Density-matrix bounds for acetaldehyde oxide (CH₃CHOO) as the C2–O1 bond stretches, (8e, 8o)

The model geometry is Cs, with these bond lengths in Å: C1–C2 1.47; C2–O1 1.26; O1–O2 1.32; C1–H1, C1–H2 1.10; C1–H3 1.09; C2–H4 1.09. Angles: O1–C2–C1 120°, O2–O1–C2 118°, H4–C2–C1 126°, H3–C1–C2 112°, H1–C1–C2 109°. Dihedrals: H1–C1–C2–O1 57°, O2–O1–C2–C1 0°, O1–C2–C1–H3 180°, H4–C2–C1–H3 0°. From there C2–O1 is set to r = 1.1, 1.26, 1.5, 1.8, 2.1, 2.5 and 3.2 Å, the pieces moving rigidly. At each point H is the Coulomb Hamiltonian of 8 electrons in the 8 natural orbitals of a ¹A′ CASSCF/6-31G solution, with 12 inner orbitals (11 a′, 1 a″) kept full. This finite model is defined by its integrals in double precision, and its lower bounds say nothing about the continuum.

Orbitals at 1.26 Å (Cs labels; main atomic weights):
1 (a′): σ(C1–H1, C1–H2); H1/H2 1s 42%, C1 2p 36%
2 (a″): σ(C1–H1, C1–H2); C1 2p 58%, H1/H2 1s 39%
3 (a′): σ(C2–O1); O1 2p 61%, C2 2p 26%
4 (a″): π(C2–O1); O1 2p 61%, C2 2p 34%
5 (a″): π*(C2–O1); C2 2p 59%, O1 2p 29%
6 (a′): σ*(C2–O1); C2 2p 35%, O1 2p 23%, C2 2s 20%
7 (a″): σ*(C1–H1, C1–H2); H1/H2 1s 56%, C1 2p 40%
8 (a′): σ*(C1–H1, C1–H2); H1/H2 1s 52%, C1 2s 23%

E(r) is H's lowest singlet eigenvalue, in millihartree (mEh) from −227.501 hartree. The correlation energy will mean its depth below the restricted Hartree–Fock solution of H that is reached from Φ, the closed-shell determinant of these orbitals with most weight in that state. How do the lower bounds hold up along this path, and do MP2 or coupled cluster fall below them?

Energy bounds are rounded outwards (lower ones down, upper ones up), and MP2, CCSD and CCSD(T) energies towards E. The bounds' gaps, and the percentages that follow, come from the printed numbers.

⟨H⟩ is linear in the one- and two-electron density matrices (the moments), so its minimum under conditions that every state obeys is a lower bound, here certified in interval arithmetic. The minimizing moments are called the optimum. With annihilators a, occupations n = a†a and their total N, ⟨B†B⟩ ≥ 0 for any linear combination B of monomials aa (D), a†a† (Q) or a†a (G). For aaa (T1) or a†aa (T2), the three-electron terms cancel in ⟨B†B + BB†⟩ ≥ 0. The moments are spin-invariant, and obey the sum rules ⟨X(N − 8)⟩ = ⟨XS_z⟩ = 0 for X = 1 or a†a.

Full CI gives the trial state Ψ (¹A′), which is numerically exact, so the gaps below are the lower bounds' own slack.
r | natural occupations | weight of Φ | correlation energy | E ≤
1.1 Å | 1.99 1.98 1.98 1.95 0.05 0.02 0.02 0.01 | 0.95 | 98.7 | −59.930
1.26 Å | 1.98 1.98 1.98 1.92 0.08 0.02 0.02 0.02 | 0.93 | 116 | −116.554
1.5 Å | 1.98 1.98 1.95 1.85 0.15 0.05 0.02 0.02 | 0.88 | 146 | −87.241
1.8 Å | 1.98 1.98 1.89 1.30 0.70 0.11 0.02 0.02 | 0.60 | 244 | −38.719
2.1 Å | 1.98 1.98 1.71 1.15 0.85 0.29 0.02 0.02 | 0.47 | 309 | −7.463
2.5 Å | 1.98 1.98 1.38 1.05 0.95 0.62 0.02 0.02 | 0.32 | 349 | 7.874
3.2 Å | 1.98 1.98 1.12 1.01 0.99 0.88 0.02 0.02 | 0.22 | 373 | 11.657

Lower bounds, with each gap as a share of the correlation energy:
r | DQ | DQG | DQG+T1 | DQG+T1+T2
1.1 Å | −485 (431%) | −64.19 (4.3%) | −61.009 (1.1%) | −59.997 (0.068%)
1.26 Å | −930 (701%) | −122.23 (4.9%) | −118.327 (1.5%) | −116.729 (0.15%)
1.5 Å | −1203 (764%) | −96.17 (6.1%) | −90.77 (2.4%) | −87.918 (0.46%)
1.8 Å | −1033 (407%) | −49.00 (4.2%) | −41.18 (1.0%) | −39.111 (0.16%)
2.1 Å | −1086 (349%) | −19.20 (3.8%) | −9.67 (0.71%) | −7.835 (0.12%)
2.5 Å | −1091 (315%) | −0.83 (2.5%) | 6.429 (0.41%) | 7.686 (0.054%)
3.2 Å | −1074 (291%) | 7.23 (1.2%) | 10.737 (0.25%) | 11.580 (0.021%)
mean seconds | 0.1 | 0.3 | 0.6 | 4.8

Next is the DQG optimum, uncertified. An eigenvalue is the least value of a condition's mean square over B with coefficients of norm 1 (– if above −10⁻⁵).
r | DQG gap | largest difference from Ψ's occupations | T1 eigenvalue | T2 eigenvalue | gap closed by T1
1.1 Å | 4.26 | 0.0036 | −0.0048 | −0.0099 | 75%
1.26 Å | 5.676 | 0.0069 | −0.0054 | −0.011 | 69%
1.5 Å | 8.929 | 0.015 | −0.0087 | −0.014 | 60%
1.8 Å | 10.281 | 0.013 | −0.018 | −0.029 | 76%
2.1 Å | 11.737 | 0.019 | −0.029 | −0.047 | 81%
2.5 Å | 8.704 | 0.057 | −0.052 | −0.087 | 83%
3.2 Å | 4.427 | 0.043 | −0.064 | −0.10 | 79%

At 1.26 Å, Ψ has the leading weights |22220000⟩ 0.932, |22202000⟩ 0.030, |22111100⟩ 0.013 (digits are occupations of that point's natural orbitals, in order). The DQG optimum violates T1, for example on orbitals 2 [σ(C1–H1, C1–H2)], 4 [π(C2–O1)], 5 [π*(C2–O1)] and 7 [σ*(C1–H1, C1–H2)]. Take B₁ = a₄↓a₄↑a₂↑, B₂ = a₅↓a₅↑a₂↑ and B₃ = a₇↓a₇↑a₂↑ (braces are anticommutators).
rounded mean of | Ψ | DQG
{B₁†, B₁} = n₂↑n₄↑n₄↓ + (1−n₂↑)(1−n₄↑)(1−n₄↓) = 1 − n₂↑ − n₄↑ − n₄↓ + n₂↑n₄↑ + n₂↑n₄↓ + n₄↑n₄↓ | 0.9456 | 0.9529
{B₂†, B₂} = n₂↑n₅↑n₅↓ + (1−n₂↑)(1−n₅↑)(1−n₅↓) | 0.0401 | 0.0323
{B₃†, B₃} = n₂↑n₇↑n₇↓ + (1−n₂↑)(1−n₇↑)(1−n₇↓) | 0.0023 | 0.0004
{B₁†, B₂} = [n₂↑ + (1−n₂↑)]a†₄↑a†₄↓a₅↓a₅↑ = a†₄↑a†₄↓a₅↓a₅↑ | −0.1707 | −0.1770
{B₁†, B₃} = [n₂↑ + (1−n₂↑)]a†₄↑a†₄↓a₇↓a₇↑ = a†₄↑a†₄↓a₇↓a₇↑ | −0.0015 | −0.0002
{B₂†, B₃} = [n₂↑ + (1−n₂↑)]a†₅↑a†₅↓a₇↓a₇↑ = a†₅↑a†₅↓a₇↓a₇↑ | 0.0008 | 0.0028
For B = B₁ + 5B₂ − 4B₃, the last column gives ⟨B†B + BB†⟩ = 0.9529 + 25×0.0323 + 16×0.0004 − 10×0.1770 + 8×0.0002 − 40×0.0028 = −0.1136, against 0.2579 in Ψ. Alone, this 3×3 block gives E ≥ −122.18, closing 0.9% of the gap.

That optimum also violates T2, for example on orbitals 2 [σ(C1–H1, C1–H2)], 4 [π(C2–O1)] and 7 [σ*(C1–H1, C1–H2)]. For B = a†₄↓a₇↑a₂↑, {B†, B} = n₂↑(1−n₄↓)n₇↑ + (1−n₂↑)n₄↓(1−n₇↑) = n₄↓ − n₂↑n₄↓ + n₂↑n₇↑ − n₄↓n₇↑ has the mean 0.0029 in Ψ, but −0.0011 in that optimum. Alone, this inequality gains next to nothing.

At 2.1 Å, where the DQG gap is largest in mEh, Ψ has the leading weights |22220000⟩ 0.469, |22202000⟩ 0.337, |22020200⟩ 0.063. The DQG optimum violates T2, for example on orbitals 3 [σ(C2–O1)], 4 [mixed], 5 [π*(C2–O1, O1–O2)] and 6 [σ*(C2–O1)]. Take B₁ = a†₄↓a₅↑a₃↑ and B₂ = a†₃↓a₆↑a₃↑.
rounded mean of | Ψ | DQG
{B₁†, B₁} = n₃↑(1−n₄↓)n₅↑ + (1−n₃↑)n₄↓(1−n₅↑) = n₄↓ − n₃↑n₄↓ + n₃↑n₅↑ − n₄↓n₅↑ | 0.409 | 0.416
{B₂†, B₂} = n₃↑(1−n₃↓)n₆↑ + (1−n₃↑)n₃↓(1−n₆↑) | 0.041 | 0.014
{B₁†, B₂} = −[n₃↑ + (1−n₃↑)]a†₃↓a†₅↑a₆↑a₄↓ = −a†₃↓a†₅↑a₆↑a₄↓ | 0.121 | 0.111
In the last column the cross term's size exceeds the Cauchy–Schwarz limit √(0.416×0.014) = 0.076. For B = B₁ − 3B₂, ⟨B†B + BB†⟩ = 0.416 + 9×0.014 − 6×0.111 = −0.124, against 0.052 in Ψ. Alone, this 2×2 block gives E ≥ −17.96, closing 11% of the gap.

That optimum also violates T1, for example on orbitals 3 [σ(C2–O1)], 4 [mixed], 5 [π*(C2–O1, O1–O2)] and 6 [σ*(C2–O1)]. Take B₁ = a₆↑a₄↓a₄↑ and B₂ = a₅↑a₄↑a₃↓.
rounded mean of | Ψ | DQG
{B₁†, B₁} = n₄↑n₄↓n₆↑ + (1−n₄↑)(1−n₄↓)(1−n₆↑) = 1 − n₄↑ − n₄↓ − n₆↑ + n₄↑n₄↓ + n₄↑n₆↑ + n₄↓n₆↑ | 0.408 | 0.418
{B₂†, B₂} = n₃↓n₄↑n₅↑ + (1−n₃↓)(1−n₄↑)(1−n₅↑) | 0.042 | 0.016
{B₁†, B₂} = −[n₄↑ + (1−n₄↑)]a†₄↓a†₆↑a₅↑a₃↓ = −a†₄↓a†₆↑a₅↑a₃↓ | 0.121 | 0.111
In the last column the cross term's size exceeds the Cauchy–Schwarz limit √(0.418×0.016) = 0.082. For B = B₁ − 3B₂, ⟨B†B + BB†⟩ = 0.418 + 9×0.016 − 6×0.111 = −0.104, against 0.060 in Ψ. Alone, this 2×2 block gives E ≥ −18.73, closing 4.0% of the gap.

At 3.2 Å, Ψ has the leading weights |22111100⟩ 0.236, |22220000⟩ 0.217, |22202000⟩ 0.211. The DQG optimum violates T2, for example on orbitals 3 [σ(C2–O1)], 4 [mixed], 5 [π*(C2–O1, O1–O2)] and 6 [σ*(C2–O1)]. Take B₁ = a†₄↓a₅↑a₃↑ and B₂ = a†₃↓a₆↑a₃↑.
rounded mean of | Ψ | DQG
{B₁†, B₁} = n₃↑(1−n₄↓)n₅↑ + (1−n₃↑)n₄↓(1−n₅↑) = n₄↓ − n₃↑n₄↓ + n₃↑n₅↑ − n₄↓n₅↑ | 0.378 | 0.481
{B₂†, B₂} = n₃↑(1−n₃↓)n₆↑ + (1−n₃↑)n₃↓(1−n₆↑) | 0.161 | 0.020
{B₁†, B₂} = −[n₃↑ + (1−n₃↑)]a†₃↓a†₅↑a₆↑a₄↓ = −a†₃↓a†₅↑a₆↑a₄↓ | −0.246 | −0.180
In the last column the cross term's size exceeds the Cauchy–Schwarz limit √(0.481×0.020) = 0.098. For B = B₁ + 2B₂, ⟨B†B + BB†⟩ = 0.481 + 4×0.020 − 4×0.180 = −0.159, against 0.038 in Ψ. Alone, this 2×2 block, the better of two tried, gives E ≥ 7.47, closing 5.4% of the gap.

MP2, CCSD (iterated from the CISD amplitudes) and CCSD(T) are floating-point values for the same H, on the restricted Hartree–Fock solution that Φ relaxes to. A value below a lower bound is marked with the first rung that shows it. A – means that the method was not run, the reference being too poor, or did not converge. Unmarked values lie above E.
r | HOMO–LUMO gap (hartree) | MP2 | CCSD | CCSD(T)
1.1 Å | 0.84 | −38.4 | −59.52 | −59.738
1.26 Å | 0.71 | −92.7 | −115.57 | −116.11
1.5 Å | 0.51 | −59.1 | −84.1 | −86.11
1.8 Å | 0.26 | 28.4 | −37.50 | −40.9 < DQG+T1+T2
2.1 Å | 0.21 | 67.4 | −13.4 < DQG+T1 | −47.4 < DQG
2.5 Å | 0.18 | 311.9 | – | –
3.2 Å | 0.17 | 351.1 | – | –
CCSD(T) is below this H's exact energy at 1.8 Å and 2.1 Å, at 2.1 Å by at least −7.835 − (−47.4) = 39.565 mEh (13% of the correlation energy). CCSD is below this H's exact energy at 2.1 Å, by at least −7.835 − (−13.4) = 5.565 mEh (1.8% of the correlation energy).

One point's lower bound and another's upper bound enclose E(3.2 Å) − E(1.26 Å), which the trial energies put at 128.211.
conditions | at least | at most | width over that
DQG | 7.23 − (−116.554) = 123.784 | 11.657 − (−122.23) = 133.887 | 7.9%
DQG+T1 | 10.737 − (−116.554) = 127.291 | 11.657 − (−118.327) = 129.984 | 2.1%
DQG+T1+T2 | 11.580 − (−116.554) = 128.134 | 11.657 − (−116.729) = 128.386 | 0.20%
DQG proves that 1.26 Å is the lowest of these points in this orbital space, whereas DQ cannot rule out 1.1 Å, 1.5 Å, 1.8 Å, 2.1 Å, 2.5 Å or 3.2 Å.